Bounding an observable with 2-RDM conditions: 6 electrons in 6 orbitals of the singlet [N]CCO

The singlet C₂H₅NO (SMILES [N]CCO, with its heavy atoms numbered from the left). Bond lengths in Å: C2–C3 1.57; C3–H8 1.09. We keep 6 electrons in 6 localized RHF/6-31G orbitals, and freeze the other 26. Filled in the mean field: 1 = σ(C2–C3), 2 = σ(C3–H8), 3 = p(N). Empty: 4 = σ*(C2–C3), 5 = σ*(C3–H8), 6 = outer p(N). Outer orbitals lie beyond the valence shells.

H = Σ h_pq E_pq + ½ Σ (pq|rs)(E_pq E_rs − δ_qr E_ps), where E_pq = a_p†a_q + b_p†b_q, and a and b annihilate up and down electrons. Our bounds are for this finite model, defined by these rounded integrals, with h_pq = h_qp, (pq|rs) = (qp|rs) = (rs|pq) and all others zero. Repulsion integrals under 10 were replaced by their mean field. All energies are in millihartree.
h11 = −2761, h22 = −2581, h33 = −2074, h44 = −1884, h55 = −1695, h66 = −972, h12 = −149, h13 = 52, h14 = 93, h15 = −52, h16 = −17, h23 = 5, h24 = 80, h25 = −196, h26 = −23, h34 = 53, h36 = 202, h45 = 22, h46 = −27, h56 = −6
(11|11) = 680, (11|22) = 405, (11|33) = 285, (11|44) = 611, (11|55) = 408, (11|66) = 268, (22|22) = 692, (22|33) = 207, (22|44) = 406, (22|55) = 638, (22|66) = 208, (33|33) = 659, (33|44) = 297, (33|55) = 203, (33|66) = 547, (44|44) = 597, (44|55) = 410, (44|66) = 276, (55|55) = 636, (55|66) = 204, (66|66) = 491
(12|12) = 17, (14|14) = 153, (15|15) = 18, (24|24) = 20, (25|25) = 159, (34|34) = 17, (36|36) = 122, (45|45) = 20, (46|46) = 11
(11|12) = 18, (11|13) = 12, (11|16) = 17, (11|24) = −29, (11|25) = 93, (11|34) = −40, (11|36) = −19, (11|46) = 33, (22|12) = 23, (22|13) = 15, (22|14) = −97, (22|15) = 26, (22|26) = 23, (22|34) = −26, (22|45) = −12, (22|46) = 12, (22|56) = −12, (33|13) = −14, (33|14) = 42, (33|24) = −11, (33|25) = 12, (33|34) = 60, (33|36) = −164, (33|46) = −42, (44|12) = 12, (44|16) = 16, (44|24) = −21, (44|25) = 97, (44|34) = −37, (44|36) = −27, (44|46) = 30, (55|12) = 14, (55|13) = 16, (55|14) = −102, (55|15) = 19, (55|26) = 21, (55|34) = −28, (55|46) = 13, (55|56) = −12, (66|13) = −11, (66|14) = 35, (66|24) = −10, (66|34) = 46, (66|36) = −118, (66|46) = −32
(12|15) = 15, (12|24) = −16, (12|45) = −15, (13|14) = −20, (14|16) = 14, (14|25) = −43, (14|36) = −10, (15|24) = −14, (15|45) = −18, (24|45) = 17, (25|34) = −12, (25|56) = 11, (34|36) = −29, (34|46) = −11, (36|46) = 25

We want two-sided bounds on A = n4 + n5 + n6, the number of electrons excited into σ*(C2–C3), σ*(C3–H8) and outer p(N), in the lowest singlet. Which conditions matter for it? The variational 2-RDM (two-electron reduced density matrix) lower bound, or bootstrap, is a semidefinite program. Its unknowns are the one- and two-body moments (expectation values), and it minimizes ⟨H⟩ under conditions that the true state meets. The moments that it finds, the minimizer, need not be those of any state. They can be taken real, and averaged over spin rotations. We start with the sum rules ⟨N⟩ = 6, ⟨E_pq N⟩ = 6⟨E_pq⟩ and ⟨S²⟩ = 0, and with ⟨O†O⟩ ≥ 0 for every O that removes two electrons (the P condition), adds two (Q) or moves one (G). To bound A, we minimize ⟨A⟩ or ⟨−A⟩ instead, with the ceiling ⟨H⟩ ≤ −9287.80, which is just above the energy of the trial state. At each step we try further conditions, going on to larger ones, up to a limit, if none gains much. We shortlist them by their results, and from that list keep the cheapest that narrows the range at least nine tenths as much as the best. Tables also give the gain in the energy bound.

For orbital 1, say, α1 = a1†a1, β1 = b1†b1, α1′ = 1 − α1, n1 = E11, m1 = 2 − n1, S1 is its spin, and z1, s1 and d1 project on zero, single and double occupation. A configuration lists the number of electrons in each orbital. We compare with a trial state, here the lowest singlet eigenvector, at −9287.809. Its main configurations, with their weights rounded down, are 222000 97.7%, 202020 0.81%, 022200 0.79%, 220002 0.37%, 112110 0.13%, 220101 0.06%. Numbers are computed in floating point unless they are called proved. Proved bounds are rounded outwards. Unproved energies and gains can be off by 1 in their last digit, as we round them so that they add up. Working uses the printed numbers, an expectation value given without working uses the unrounded moments, and a 0 may be a small number rounded.

The trial state has ⟨A⟩ = 0.0458. Adding λA to H, made Hermitian, would change its energy by λ⟨A⟩ − ½χλ² to second order, with χ = 0.104 per hartree. So actual states with a small extra energy g can shift ⟨A⟩ by about √(2χg). P, Q and G bound the energy by −9289.380, which is g = 1.580 below the ceiling, and that suggests a range of ±0.0181. Diagonalizing H + λA for all λ shows that actual singlet states within that g shift it by −0.0163 and +0.0199 at most.

Step 1. The range is 0.0311 to 0.0683, a width of 0.0372. We always look at the end that is further from the trial state's value. Here that is the upper end, the minimizer of ⟨−A⟩. We show a few of the moments, rounded, in units of 10⁻⁵. We mostly pick ones that differ a lot from the trial state's, or that A or a test below depends on.
moment | meaning | trial state | minimizer
n4 | electrons in σ*(C2–C3) | 1897 | 2838
n5 | electrons in σ*(C3–H8) | 1836 | 2780
n6 | electrons in outer p(N) | 851 | 1211
z1 | σ(C2–C3) empty | 819 | 1279
z2 | σ(C3–H8) empty | 836 | 1283
m2n5 | holes in σ(C3–H8) times electrons in σ*(C3–H8) | 3483 | 5334
E52² | a pair from σ(C3–H8) to σ*(C3–H8) | −18115 | −22191
Against the trial state, the minimizer changes the terms of H that move no electrons by +19.62. Among the others, it saves most on moving a pair from σ(C3–H8) to σ*(C3–H8) (−6.48), then a pair from σ(C2–C3) to σ*(C2–C3) (−6.43), then a pair from p(N) to outer p(N) (−2.74).
With K = n4 + n5 + n6 electrons excited, ⟨K(K − 1)⟩/⟨K⟩ would be 1 for double excitations alone. It is 1.03 in the trial state and 1.65 in the minimizer, whose excitations come in larger bunches.

To find the numbered tests, we scan thousands of simple inequalities at the minimizer, and pick a few that it breaks, favouring short ones with a large estimated gain. For contrast, we sometimes add one that it meets.

Erdahl's T1 condition is ⟨O†O + OO†⟩ ≥ 0 for any sum O of products of three annihilators. The three-body terms cancel.
(1) This tests the amplitude for moving two electrons from σ(C3–H8) and σ*(C2–C3) to σ(C2–C3) and σ*(C3–H8) with the T1 operators u = b1a2a5, v = a1b1a4 and w = a2b2a4, writing (u,v) for ⟨u†v + vu†⟩.
(u,u) = ⟨β1α2α5 + β1′α2′α5′⟩ = ⟨½ n5 + ¼ m1m2 − ¼ m1n5 − ¼ m2n5 − ⅓ S1·S2 − ⅓ S1·S5 + ⅓ S2·S5⟩ = ½(2780) + ¼(733) − ¼(842) − ¼(5334) − ⅓(−123) − ⅓(88) + ⅓(−118) ≈ 1.6
(v,v) = ⟨α1β1α4 + α1′β1′α4′⟩ = ⟨½ n4 + z1 − ½ m1n4⟩ = ½(2838) + 1279 − ½(5270) = 63
(w,w) = ⟨α2β2α4 + α2′β2′α4′⟩ = ⟨½ n4 + z2 − ½ m2n4⟩ = ½(2838) + 1283 − ½(946) = 2229
(u,v) = ⟨−a2†a5†a4a1⟩ = ⟨−⅙ E21E54 + ⅙ E51E24⟩ = −⅙(173) + ⅙(94) ≈ −13.2
(u,w) = ⟨−a5†b1†b2a4⟩ = ⟨−⅓ E12E54 − ⅙ E52E14⟩ = −⅓(2086) − ⅙(−1554) ≈ −436
(v,w) = ⟨a2†b2†b1a1⟩ = ⟨½ E21²⟩ = ½(622) = 311
For O = 5u − 2v + w, (O,O) = 25(1.6) + 4(63) + 2229 − 20(−13.2) + 10(−436) − 4(311) = −2819, which is impossible. The trial state gives 497.

(2) Let T = S1 + S2 + S3, the spin of σ(C2–C3), σ(C3–H8) and p(N), and X = s2 − s1 − s3. If just 2 is singly occupied, X = 1 and a spin is left over, so T² ≥ ¾. Otherwise X ≤ 0. So T² ≥ ¾X.
⟨T² − ¾X⟩ = ⟨(3/2) s1 + (3/2) s3 + 2 S1·S2 + 2 S1·S3 + 2 S2·S3⟩ = (3/2)(167) + (3/2)(32) + 2(−123) + 2(−12) + 2(−5) = 18.5, so it holds. The trial state gives 112.

(3) The spin of σ*(C3–H8) can couple to σ(C2–C3) only while that holds one electron, and S1·S5 is −¾ in a singlet and ¼ in a triplet. So S1·S5 ≤ ¼ s1.
⟨¼ s1 − S1·S5⟩ = ¼(167) − 88 ≈ −46, which is impossible. The trial state gives 6.7.

(4) The spin of σ(C3–H8) can't pair fully with σ(C2–C3) and σ*(C3–H8) at once. They have spin j ≤ 1, and its product with a spin ½ is at least −(j + 1)/2. So S2·(S1 + S5) ≥ −s2.
⟨s2 + S1·S2 + S2·S5⟩ = 205 + (−123) + (−118) = −36, which is impossible. The trial state gives 9.2.

Braces limit O to some orbitals. Doublet or quartet limits O to that spin. We can ask that a few orbitals have a positive reduced density matrix, with only the electron numbers and spins that the other orbitals can complete. Its higher moments are new unknowns, shared with any other condition on those orbitals. A triangle inequality says that the probabilities of an occupation pattern on three spin orbitals and of its opposite have a nonnegative sum. The Brillouin conditions are ⟨[H, E_pq]⟩ = 0, which holds in any eigenstate.
A condition's cost is its number of Lagrange multipliers: one for an equation or inequality, and r(r + 1)/2 for each spin block with r rows, which makes 2034 for P, Q and G.
To search for good orbitals for a type of condition, we estimate the gains of many choices for the end that we look at, solve with up to three of the most promising, and list the best for that end. Other candidates may just take the orbitals of a numbered test. In all we solve with 14 conditions, and list 10.
condition | cost | energy gain | least ⟨A⟩ | greatest ⟨A⟩ | width
(3) alone | 1 | 0.006 | 0.0311 | 0.0682 | 0.0371
(1) alone | 1 | 0.110 | 0.0315 | 0.0673 | 0.0358
Brillouin conditions | 15 | 0.000 | 0.0311 | 0.0683 | 0.0372
T1 on {1,2,5} | 37 | 0.072 | 0.0315 | 0.0678 | 0.0363
(2) for every choice of orbitals | 60 | 0.000 | 0.0311 | 0.0683 | 0.0372
density matrix of {1,2,5} | 105 | 0.303 | 0.0325 | 0.0661 | 0.0336
density matrix of {2,4,5} | 105 | 0.323 | 0.0326 | 0.0659 | 0.0333
quartet T1 | 210 | 0.118 | 0.0316 | 0.0672 | 0.0356
T1 on {1,2,4,5} | 220 | 0.820 | 0.0353 | 0.0610 | 0.0257
all triangle inequalities | 440 | 0.005 | 0.0311 | 0.0682 | 0.0371
The Brillouin conditions close 0% of the energy gap, and 0% of the range. We keep T1 on {1,2,4,5}.

Step 2. We look at the upper end, the minimizer of ⟨−A⟩. The unit is now 10⁻⁴.
moment | meaning | trial state | minimizer
n4 | electrons in σ*(C2–C3) | 190 | 252
n5 | electrons in σ*(C3–H8) | 184 | 247
n6 | electrons in outer p(N) | 85 | 111
z3 | p(N) empty | 45 | 60
m2m3 | holes in σ(C3–H8) times holes in p(N) | 4 | 142
⟨K(K − 1)⟩/⟨K⟩ is 1.64, against 1.03 in the trial state.

T2 is like T1, but for products of a creator followed by two annihilators.
(5) This tests the amplitude for moving an electron from σ(C2–C3) to p(N) with the T2 operators u = b3†a1a3 and v = b1†a1a3.
(u,u) = ⟨α1α3β3′ + α1′α3′β3⟩ = ⟨½ m3 − z3 + ⅔ S1·S3⟩ = ½(125) − 60 + ⅔(−2) ≈ 1.2
(v,v) = ⟨α1β1′α3 + α1′β1α3′⟩ = ⟨½ m1 − z1 + ⅔ S1·S3⟩ = ½(240) − 109 + ⅔(−2) ≈ 9.7
(u,v) = ⟨−b3†b1 + b3†b1α1′ + b3†b1α3′⟩ = ⟨−½ E31 + ½ m3E31 + ½ E31m1⟩ = −½(−33) + ½(−8) + ½(−1) = 12
For O = 2u − v, (O,O) = 4(1.2) + 9.7 − 4(12) = −33.5, which is impossible. The trial state gives 4.5.

Three sets in braces give the orbitals for each of O's three factors.
We solve with 12 conditions, and list 6.
condition | cost | energy gain | least ⟨A⟩ | greatest ⟨A⟩ | width
Brillouin conditions | 15 | 0.012 | 0.0353 | 0.0608 | 0.0255
(5) for every choice of orbitals | 30 | 0.052 | 0.0355 | 0.0603 | 0.0248
T2 on {1,3} | 39 | 0.055 | 0.0356 | 0.0603 | 0.0247
T1 on {1,2}{1,3}{4,5,6} | 276 | 0.200 | 0.0366 | 0.0585 | 0.0219
doublet T2 on {2,3}†{1,3}{4,5,6} | 300 | 0.103 | 0.0359 | 0.0598 | 0.0239
T2 on {1,2,6}†{1,3}{4,6} | 378 | 0.100 | 0.0358 | 0.0598 | 0.0240
We keep T1 on {1,2}{1,3}{4,5,6}.

Step 3. We look at the upper end, the minimizer of ⟨−A⟩. The unit is now 10⁻⁵.
moment | meaning | trial state | minimizer
n4 | electrons in σ*(C2–C3) | 1897 | 2420
n5 | electrons in σ*(C3–H8) | 1836 | 2364
n6 | electrons in outer p(N) | 851 | 1069
m2m3 | holes in σ(C3–H8) times holes in p(N) | 37 | 912
n4n6 | electrons in σ*(C2–C3) times electrons in outer p(N) | 96 | 699
⟨K(K − 1)⟩/⟨K⟩ is 1.57, against 1.03 in the trial state.

(6) This tests the amplitude for moving two electrons from σ(C3–H8) and σ*(C2–C3) to p(N) and σ*(C3–H8) with the T2 operators u = E43a6, v = E63a6 and w = E52a6.
(u,u) = ⟨n6 + ½ m3n4 − ½ m3n6 − ½ n4n6 − 2 S3·S4⟩ = 1069 + ½(846) − ½(2109) − ½(699) − 2(−9) = 106
(v,v) = ⟨n6 − d6 − 2 S3·S6⟩ = 1069 − 490 − 2(−5) = 589
(w,w) = ⟨n6 + ½ m2n5 − ½ m2n6 − ½ n5n6 − 2 S2·S5⟩ = 1069 + ½(4443) − ½(842) − ½(791) − 2(−103) = 2680
(u,v) = ⟨−½ E64n6 + E63E34⟩ = −½(−214) + (−292) = −185
(u,w) = ⟨E52E34⟩ = −530
(v,w) = ⟨E63E25⟩ = 72
For O = 11u + 3v + 2w, (O,O) = 121(106) + 9(589) + 4(2680) + 66(−185) + 44(−530) + 12(72) = −5819, which is impossible. The trial state gives 5720.

(7) This tests the amplitude for moving an electron from σ(C2–C3) to p(N) with the T2 operators u = b3†a1a3, v = b1†a1a3 and w = b3†a3a4.
(u,u) = ⟨α1α3β3′ + α1′α3′β3⟩ = ⟨½ m3 − z3 + ⅔ S1·S3⟩ = ½(1199) − 582 + ⅔(−9) = 11.5
(v,v) = ⟨α1β1′α3 + α1′β1α3′⟩ = ⟨½ m1 − z1 + ⅔ S1·S3⟩ = ½(2289) − 1044 + ⅔(−9) = 94.5
(w,w) = ⟨α3β3′α4 + α3′β3α4′⟩ = ⟨½ m3 − z3 + ⅔ S3·S4⟩ = ½(1199) − 582 + ⅔(−9) = 11.5
(u,v) = ⟨−b3†b1 + b3†b1α1′ + b3†b1α3′⟩ = ⟨−½ E31 + ½ m3E31 + ½ E31m1⟩ = −½(−244) + ½(−68) + ½(−89) = 43.5
(u,w) = ⟨a4†a1α3′ − a4†a1β3′⟩ = ⟨−⅙ E41m3 + ⅓ E43E31⟩ = −⅙(43) + ⅓(16) ≈ −1.8
(v,w) = ⟨a4†b1†b3a1⟩ = ⟨−⅙ E43m1 + ⅓ E41E13⟩ = −⅙(−35) + ⅓(67) ≈ 28.2
For O = 2u − v + w, (O,O) = 4(11.5) + 94.5 + 11.5 − 4(43.5) + 4(−1.8) − 2(28.2) ≈ −86, which is impossible. The trial state gives 46.

The stability condition is ⟨[O†, [H, O]]⟩ ≥ 0 for every combination O of the E_pq, which keeps N and S and so can't lower the energy.
We solve with 27 conditions, and list 10. From a long list like this one we also drop some at random, but never the best of all for that end.
condition | cost | energy gain | least ⟨A⟩ | greatest ⟨A⟩ | width
(6) alone | 1 | 0.007 | 0.0366 | 0.0584 | 0.0218
Brillouin conditions | 15 | 0.008 | 0.0366 | 0.0584 | 0.0218
T2 on {1,3}†{3}{1,4} | 46 | 0.010 | 0.0366 | 0.0584 | 0.0218
density matrix of {1,3,4} | 105 | 0.097 | 0.0374 | 0.0574 | 0.0200
doublet T2 on {1,3,4,6}†{6}{1,3,4,6} | 406 | 0.071 | 0.0371 | 0.0577 | 0.0206
quartet T2 on {1,2,3,5,6}†{1,4,6}{3,4,6} | 465 | 0.083 | 0.0373 | 0.0575 | 0.0202
stability condition | 666 | 0.000 | 0.0366 | 0.0585 | 0.0219
T1 on {1,3,4}{1,2,4,6}{2,3,4,6} | 796 | 0.196 | 0.0382 | 0.0558 | 0.0176
T1 on {1,2,3,4,6} | 875 | 0.201 | 0.0383 | 0.0558 | 0.0175
T2 on {1,3,4,6}†{3,4}{1,3,4,6} | 1386 | 0.122 | 0.0376 | 0.0570 | 0.0194
We keep T1 on {1,3,4}{1,2,4,6}{2,3,4,6}.

Step 4. We look at the upper end, the minimizer of ⟨−A⟩.
moment | meaning | trial state | minimizer
n4 | electrons in σ*(C2–C3) | 1897 | 2313
n5 | electrons in σ*(C3–H8) | 1836 | 2253
n6 | electrons in outer p(N) | 851 | 1017
m2m3 | holes in σ(C3–H8) times holes in p(N) | 37 | 753
m2n5 | holes in σ(C3–H8) times electrons in σ*(C3–H8) | 3483 | 4251
⟨K(K − 1)⟩/⟨K⟩ is 1.44, against 1.03 in the trial state.

(8) This tests the amplitude for moving an electron from σ(C3–H8) to outer p(N) with the T1 operators u = a2b2a5, v = a2a5b6 and w = a1b1a5.
(u,u) = ⟨α2β2α5 + α2′β2′α5′⟩ = ⟨½ n5 + z2 − ½ m2n5⟩ = ½(2253) + 1017 − ½(4251) = 18
(v,v) = ⟨α2α5β6 + α2′α5′β6′⟩ = ⟨½ m2 − ¼ m2n5 − ¼ m2n6 + ¼ n5n6 + ⅓ S2·S5 − ⅓ S2·S6 − ⅓ S5·S6⟩ = ½(2259) − ¼(4251) − ¼(696) + ¼(628) + ⅓(−94) − ⅓(−3) − ⅓(−3) ≈ 20.4
(w,w) = ⟨α1β1α5 + α1′β1′α5′⟩ = ⟨½ n5 + z1 − ½ m1n5⟩ = ½(2253) + 1003 − ½(378) = 1940.5
(u,v) = ⟨b6†b2α2′ − b6†b2α5⟩ = ⟨½ E62m2 − ⅓ E62n5 − ⅙ E52E65⟩ = ½(14) − ⅓(−81) − ⅙(−8) ≈ 35
(u,w) = ⟨a2†b2†b1a1⟩ = ⟨½ E21²⟩ = ½(360) = 180
(v,w) = ⟨−a2†b6†b1a1⟩ = ⟨−½ E21E61⟩ = −½(−7) = 3.5
For O = 10u − 8v − w, (O,O) = 100(18) + 64(20.4) + 1940.5 − 160(35) − 20(180) + 16(3.5) ≈ −4098, which is impossible. The trial state gives 1735.

(9) This tests the amplitude for moving an electron from σ(C3–H8) to outer p(N) with the T2 operators u = b1†a1a2, v = b5†a2a5 and w = b2†a2a6.
(u,u) = ⟨α1β1′α2 + α1′β1α2′⟩ = ⟨½ m1 − z1 + ⅔ S1·S2⟩ = ½(2191) − 1003 + ⅔(−110) ≈ 19.2
(v,v) = ⟨α2α5β5′ + α2′α5′β5⟩ = ⟨½ n5 − d5 + ⅔ S2·S5⟩ = ½(2253) − 1024 + ⅔(−94) ≈ 40
(w,w) = ⟨α2β2′α6 + α2′β2α6′⟩ = ⟨½ m2 − z2 + ⅔ S2·S6⟩ = ½(2259) − 1017 + ⅔(−3) = 110.5
(u,v) = ⟨a1†b5†b1a5⟩ = ⟨−⅔ S1·S5⟩ = −⅔(44) ≈ −29.3
(u,w) = ⟨a6†b1†b2a1⟩ = ⟨−⅙ E62m1 + ⅓ E61E12⟩ = −⅙(−27) + ⅓(70) ≈ 27.8
(v,w) = ⟨−a6†b5†b2a5⟩ = ⟨−⅙ E62n5 − ⅓ E52E65⟩ = −⅙(−81) − ⅓(−8) ≈ 16.2
For O = 4u + 3v − w, (O,O) = 16(19.2) + 9(40) + 110.5 + 24(−29.3) − 8(27.8) − 6(16.2) ≈ −245, which is impossible. The trial state gives 191.

We solve with 21 conditions, and list 10.
condition | cost | energy gain | least ⟨A⟩ | greatest ⟨A⟩ | width
(9) alone | 1 | 0.005 | 0.0382 | 0.0558 | 0.0176
(8) alone | 1 | 0.012 | 0.0383 | 0.0557 | 0.0174
Brillouin conditions | 15 | 0.004 | 0.0382 | 0.0558 | 0.0176
T2 on {1,2,5}†{2}{1,5,6} | 216 | 0.010 | 0.0383 | 0.0557 | 0.0174
stability condition | 666 | 0.000 | 0.0382 | 0.0558 | 0.0176
quartet T2 on {1,2,5,6}†{1,4,5,6}{2,4,5,6} | 820 | 0.067 | 0.0388 | 0.0548 | 0.0160
density matrix of {1,3,4,6} | 860 | 0.126 | 0.0396 | 0.0539 | 0.0143
T1 on {1,2,4,5,6} | 875 | 0.071 | 0.0389 | 0.0547 | 0.0158
quartet T2 on {1,2,5,6}†{1,3,4,5,6}{2,3,4,5,6} | 1830 | 0.103 | 0.0393 | 0.0542 | 0.0149
all of T1 | 2695 | 0.167 | 0.0400 | 0.0529 | 0.0129
We keep all of T1.

T2′ extends T2 by letting each of its two squares add its own single annihilators, on any of the same orbitals, to O.
For comparison, we add whole conditions to P, Q and G in place of ours.
condition | cost | energy gap | width | width with the Brillouin conditions too
all of T1 | 2695 | 0.188 | 0.0129 | 0.0129
all of T2′ | 30201 | 0.011 | 0.0041 | 0.0041

For the conditions that we kept, the Lagrange multipliers write A and −A as constants plus terms with nonnegative expectation values (sum-of-squares certificates, too long to print). Rounding them and the trial state, checking in exact arithmetic and rounding the result outwards proves 0.0400 ≤ ⟨A⟩ ≤ 0.0530.